Casimir bounds for Mn₁₄ as a hexacapped hexagonal bipyramid

All 14 sites are Mn³⁺ (s = 2). H = Σ J Sᵢ·Sⱼ over 36 bonds (model values, cm⁻¹):
J = 6 on 1–13, 1–14, 2–13, 2–14, 3–13, 3–14, 4–13, 4–14, 5–13, 5–14, 6–13, 6–14
J = 4 on 1–7, 1–12, 2–7, 2–8, 3–8, 3–9, 4–9, 4–10, 5–10, 5–11, 6–11, 6–12, 7–13, 8–14, 9–13, 10–14, 11–13, 12–14
J = −4 on 1–2, 1–6, 2–3, 3–4, 4–5, 5–6
Bound E₀, the lowest of its 6.1×10⁹ energies, by splitting H into solvable pieces.

Bounds are rounded outwards (lower ones down, upper ones up). Gaps, the slack and its shares come from the printed numbers.

If H is a sum of pieces, E₀ is at least the sum of their lowest eigenvalues. S(A) sums the spins on the sites A, so S(A)² = Σ s(s+1) + 2Σ Sᵢ·Sⱼ. Two such spins of sizes a and b, coupled to c (written a ⊗ b → c), have S(A)·S(B) = [c(c+1) − a(a+1) − b(b+1)]/2. Images are under the 12 symmetries generated by (2 6)(3 5)(7 12)(8 11)(9 10)(13 14) and (1 2)(3 6)(4 5)(8 12)(9 11).

Minimizing each bond, E₀ ≥ −6×4×2×2 − 18×4×2×(2 + 1) − 12×6×2×(2 + 1) = −960. That would need S₁₃·S(1…7,9,11) = −9×6 = −54, below its minimum −38.

A star is a site with some of its neighbours. A linear program shares the couplings among stars:
  3 S₁₃·S(1…7,9,11) ≥ −3×2×(18 + 1) = −114; likewise S₁₄·S(1…6,8,10,12)
  3 S₁·S(7,12,13,14) ≥ −3×2×(8 + 1) = −54 [6 images]
  S₇·S(1,2,13) ≥ −2×(6 + 1) = −14 [6 images]
  −4 S₁·S₂ ≥ −4×2×2 = −16; likewise S₁·S₆, S₂·S₃, S₃·S₄, S₄·S₅ and S₅·S₆
Pairs in several pieces get their full J: 3 + 1 = 4 on 1–7, 7–13; 2×3 = 6 on 1–13 (and pairs equivalent by symmetry). So E₀ ≥ −2×114 − 6×54 − 6×14 − 6×16 = −732. No weights do better: ⟨Sᵢ·Sⱼ⟩ = 4 on 1–2; −29/6 on 1–7; −25/6 on 1–13; −13/3 on 7–13 (and images) obeys all such inequalities at this energy. But it makes S(1,2,7,13)² = 24 + 2×(4 − 2×29/6 − 2×25/6 − 13/3) = −38/3, below its minimum 0.

Adding triangles and tetrahedra:
  2 S₁₃·S(1…6) ≥ −2×2×(12 + 1) = −52; likewise S₁₄·S(1…6)
  2 S(1,2,7,13)² ≥ 0 [6 images]
  −8 S₁·S₂ ≥ −8×2×2 = −32; likewise S₁·S₆, S₂·S₃, S₃·S₄, S₄·S₅ and S₅·S₆
Pairs in several pieces get their full J: 4 − 8 = −4 on 1–2; 4 + 2 = 6 on 1–13 (and pairs equivalent by symmetry). Subtract the squares' s(s+1) terms, 48×6 = 288. So E₀ ≥ −2×52 − 6×32 − 288 = −584. Bicliques such as S(13,14)·S(1…6) gain nothing.

S(A)², S(B)² and S(A)·S(B) commute, so mixed pieces are solvable too, bonded or not:
  (520/571) S₁₃·S(1…7) + (52/571) S(1…7)² is least at 2 ⊗ 10 → 8: (520/571)×(−22) + (52/571)×110 = −5720/571 [6 images]
  −(208/571) S(1,4)·S(2,3,5,6) − (52/571) S(2,3,5,6)² is least at 4 ⊗ 8 → 12: −(208/571)×32 − (52/571)×72 = −10400/571 [3 images]
  −(104/571) S₁·S(2,3,4,9) + (26/571) S(2,3,4,9)² is least at 2 ⊗ 4 → 6: −(104/571)×8 + (26/571)×20 = −312/571 [12 images]
  (1656/571) S₁·S(7,12,13,14) + (210/571) S(7,12,13,14)² is least at 2 ⊗ 7 → 5: (1656/571)×(−16) + (210/571)×56 = −14736/571 [6 images]
  −(210/571) S(7,13)·S(3,8,14) + (21/571) S(7,13)² + (210/571) S(3,8,14)² is least at 4 ⊗ 2 → 6: −(210/571)×8 + (21/571)×20 + (210/571)×6 = 0 [12 images]
  −(2388/571) S₁·S₂ ≥ −(2388/571)×2×2 = −9552/571; likewise S₁·S₆, S₂·S₃, S₃·S₄, S₄·S₅ and S₅·S₆
  (54/571) S₁·S₈ ≥ −(54/571)×2×(2 + 1) = −324/571 [12 images]
Pairs in several pieces get their full J: 6×104/571 + 4×52/571 − 3×104/571 − 2×208/571 − 2388/571 = −4 on 1–2; 6×104/571 + 2×52/571 − 3×104/571 − 2×208/571 = 0 on 1–3; 6×104/571 − 6×104/571 = 0 on 1–4; 1656/571 + 420/571 + 104/571 + 2×52/571 = 4 on 1–7; 104/571 + 54/571 + 52/571 − 210/571 = 0 on 1–8; 104/571 − 104/571 = 0 on 1–9; 1656/571 + 3×520/571 + 420/571 − 210/571 = 6 on 1–13; 420/571 − 2×210/571 = 0 on 7–8; 520/571 + 4×420/571 + 2×42/571 = 4 on 7–13; 2×420/571 − 4×210/571 = 0 on 7–14; 6×420/571 − 12×210/571 = 0 on 13–14 (and pairs equivalent by symmetry). Subtract the squares' s(s+1) terms, (15912/571)×6 = 95472/571. So E₀ ≥ −6×5720/571 − 3×10400/571 − 12×312/571 − 6×14736/571 − 6×9552/571 − 12×324/571 − 95472/571 = −314352/571.

Any state's mean energy bounds E₀ from above. A collinear state with 7…14 down frustrates 7–13, 8–14, 9–13, 10–14, 11–13, 12–14 and gives −12×24 − 18×16 + 6×16 = −480. In a coupled state Sᵢ acts as gᵢS(A) (projection theorem), with g = 1 at first. Joining A to B adds the energy K times the product S(A)·S(B), where K = Σ J gᵢgⱼ over the bonds between them:
  Align S(1…6) to 12: g = 1/6, inner bonds −6×4×4 = −96.
  Align S(7…12) to 12: g = 1/6.
  Align S(13,14) to 4: g = 1/2.
  S(1…6) with S(13,14), 12 ⊗ 4 → 8: product (72 − 156 − 20)/2 = −52, K = 12×6×(1/6)×(1/2) = 6, energy −312; g scales by (156 − 52)/72 = 13/9 and −4/9.
  S(1…6,13,14) with S(7…12), 8 ⊗ 12 → 4: product (20 − 72 − 156)/2 = −104, K = 12×4×(1/6)×(13/54) + 6×4×(−2/9)×(1/6) = 28/27, energy −2912/27.
So E₀ ≤ −96 − 312 − 2912/27 = −13928/27, with S = 4.

method | certified E₀ | relative gap to −525.78
36 bonds | ≥ −960.00 | 83%
+ 1370 stars | ≥ −732.00 | 39%
+ 36 triangles and tetrahedra | ≥ −584.00 | 11%
+ 129 bicliques | ≥ −584.00 | 11%
57 pieces as above | ≥ −550.53 | 4.7%
best mixed pieces found on pairs, ≤ 6 connected sites, stars or bicliques (0.2 s) | ≥ −544.03 | 3.5%
SDP, ⟨O†O⟩ ≥ 0 for O linear in the spins (13 moments, <0.1 s) | ≥ −720.01 | 37%
SDP, O quadratic (412 moments, 0.7 s) | ≥ −526.69 | 0.17%
collinear | ≤ −480.00 | 8.7%
coupled | ≤ −515.85 | 1.9%
matrix-product state (80 multiplets kept, S = 4, 4 s) | ≤ −525.78 | 0

Uncertified ⟨Sᵢ·Sⱼ⟩, averaged over images, in the matrix-product state (coupled state in brackets): 3.92 (4.00) on 1–2, −4.43 (−4.17) on 1–7, −4.26 (−4.33) on 1–13, 3.67 (3.85) on 7–13. The last split's slack, −525.78 + 550.53 = 24.75, divides among its pieces by how far their means in that state (from unrounded correlations) exceed their minima:
piece | mean | minimum | share with images
−(210/571) S(7,13)·S(3,8,14) + (21/571) S(7,13)² + (210/571) S(3,8,14)² | 1.01 | 0 | 49%
(1656/571) S₁·S(7,12,13,14) + (210/571) S(7,12,13,14)² | −24.99 | −14736/571 | 20%
(54/571) S₁·S₈ | −0.365 | −324/571 | 10%
−(2388/571) S₁·S₂ | −16.40 | −9552/571 | 8%
−(208/571) S(1,4)·S(2,3,5,6) − (52/571) S(2,3,5,6)² | −17.67 | −10400/571 | 7%
−(104/571) S₁·S(2,3,4,9) + (26/571) S(2,3,4,9)² | −0.42 | −312/571 | 6%
(520/571) S₁₃·S(1…7) + (52/571) S(1…7)² | −9.98 | −5720/571 | 1%
Rounding makes the shares total 101%.